Classical spins with compass, Kitaev and single-ion terms on the simple cubic lattice, with J₁, K₁, K₂ and A

The infinite simple cubic lattice consists of the integer points (x, y, z), with metric R² = x² + y² + z². Each site has a classical unit vector S in three dimensions, and each pair of class 1 has the energy J₁ S·S′ + K₁(n·S)(n·S′) and each pair of class 2 has the energy K₂ S_γS′_γ. For the separation (x, y, z) from S to S′, n is the shortest integer vector along it, and γ is the axis on which n vanishes. Each site adds A S_z².

class | R² | example | pairs per site
1 | 1 | (0,0,0) to (1,0,0) | 3
2 | 2 | (0,0,0) to (1,1,0) | 6

Bound the ground-state energy per site, E₀, for (J₁, K₁, K₂, A) = (6, −1, −3, −2), (−6, −2, 3, 3), (4, −4, −1, 1) and (−2, 5, 1, −3).

Lower bounds given as decimals are rounded down. Gaps come from the printed bounds.

The Luttinger–Tisza method relaxes |S| = 1 on every site to ⟨|S|²⟩ = 1 on average. The energy is then a quadratic form in Fourier modes, so E₀ ≥ min λ(k), where λ is the lowest eigenvalue of Λ = ½ Σ M e^(ik·r), summed over the separations r, with M the matrix of a bond S·MS′ (and twice the single-ion matrix at r = 0). Here k·r = ux + vy + wz. The nonzero upper entries are
Λ(x,x) = J₁(cos u + cos v + cos w) + K₁ cos u + 2K₂ cos v cos w
Λ(y,y) = J₁(cos u + cos v + cos w) + K₁ cos v + 2K₂ cos u cos w
Λ(z,z) = J₁(cos u + cos v + cos w) + K₁ cos w + 2K₂ cos u cos v + A

Symmetric points of the zone, with some exact eigenvalues, are:
k₁ = (0°, 0°, 0°): 3J₁ + K₁ + 2K₂ (×2), 3J₁ + K₁ + 2K₂ + A
k₂ = (180°, 0°, 0°): J₁ + K₁ − 2K₂, J₁ + K₁ − 2K₂ + A, J₁ − K₁ + 2K₂
k₃ = (0°, 0°, 180°): J₁ + K₁ − 2K₂ (×2), J₁ − K₁ + 2K₂ + A
k₄ = (180°, 180°, 0°): −J₁ − K₁ − 2K₂ (×2), K₁ + 2K₂ + A − J₁
k₅ = (180°, 0°, 180°): −J₁ − K₁ − 2K₂, A − J₁ − K₁ − 2K₂, K₁ + 2K₂ − J₁
k₆ = (180°, 180°, 180°): 2K₂ − 3J₁ − K₁ (×2), 2K₂ + A − 3J₁ − K₁

For (6, −1, −3, −2), the largest singular value of M is 6 in class 1 and 3 in class 2, and the single-ion term is at least −2, so term by term E₀ ≥ −3·6 − 6·3 − 2 = −38.
In floating point, λ = 9, 1, −1, −15, −13, −25 at the symmetric points. The least found is −25, at k₆. A grid of N steps along each reciprocal period misses at most B(2π/N)²/8, where B sums bounds on Λ's second derivatives in those phases. With B = 36, the grids N = 8, 64, 8192 (refined only where needed, in interval arithmetic) each have the least λ = −25, and so prove E₀ ≥ −27.8, −25.044, −25.0001.
Collinear spins with periods (1,1,0), (1,0,1), (0,1,1), pointing along [0,0,1] at (0,0,0); [0,0,−1] at (1,0,0), have energies per site, coupling by coupling, of (−18, 1, −6, −2) and E = −25. So −25.0001 ≤ E₀ ≤ −25. Relative to the size of the upper bound, the gaps were 52% (terms) and 0.00040% (Luttinger–Tisza, all from the grid and rounding).

For (−6, −2, 3, 3), the largest singular value of M is 8 in class 1 and 3 in class 2, and the single-ion term is at least 0, so term by term E₀ ≥ −3·8 − 6·3 = −42.
Here λ = −14, −14, −14, 2, 2, 26 at the symmetric points. The least found is −14, at k₁, k₂ and k₃. With B = 36, the grids N = 8, 64, 1024 each have the least λ = −14, and so prove E₀ ≥ −16.8, −14.044, −14.0002, in 8 s.
Parallel spins along (0,1,0) have energies (−18, −2, 6, 0) and E = −14. So −14.0002 ≤ E₀ ≤ −14. The gaps were 200% (terms) and 0.0014% (Luttinger–Tisza, all from the grid and rounding).

For (4, −4, −1, 1), the largest singular value of M is 4 in class 1 and 1 in class 2, and the single-ion term is at least 0, so term by term E₀ ≥ −3·4 − 6·1 = −18.
Here λ = 6, 2, 2, −9, −10, −10 at the symmetric points. The least found is −10, at k₅ and k₆. With B = 18, the grids N = 8, 64, 8192 each have the least λ = −10, and so prove E₀ ≥ −11.4, −10.022, −10.0001, in 10 s.
Collinear spins with periods (1,1,0), (1,0,1), (0,1,1), pointing along [−1,0,0] at (0,0,0); [1,0,0] at (1,0,0), have energies (−12, 4, −2, 0) and E = −10. So −10.0001 ≤ E₀ ≤ −10. The gaps were 80% (terms) and 0.0010% (Luttinger–Tisza, all from the grid and rounding).

For (−2, 5, 1, −3), the largest singular value of M is 3 in class 1 and 1 in class 2, and the single-ion term is at least −3, so term by term E₀ ≥ −3·3 − 6·1 − 3 = −18.
Here λ = −2, −5, −8, −5, −8, 0 at the symmetric points. The least found is −8, at k₃ and k₅. With B = 12, the grids N = 8, 64, 2048 each have the least λ = −8, and so prove E₀ ≥ −8.93, −8.015, −8.0001, in 9 s.
Collinear spins with periods (1,0,0), (0,1,0), (0,0,2), pointing along [0,0,−1] at (0,0,0); [0,0,1] at (0,0,1), have energies (−2, −5, 2, −3) and E = −8. So −8.0001 ≤ E₀ ≤ −8. The gaps were 125% (terms) and 0.0013% (Luttinger–Tisza, all from the grid and rounding).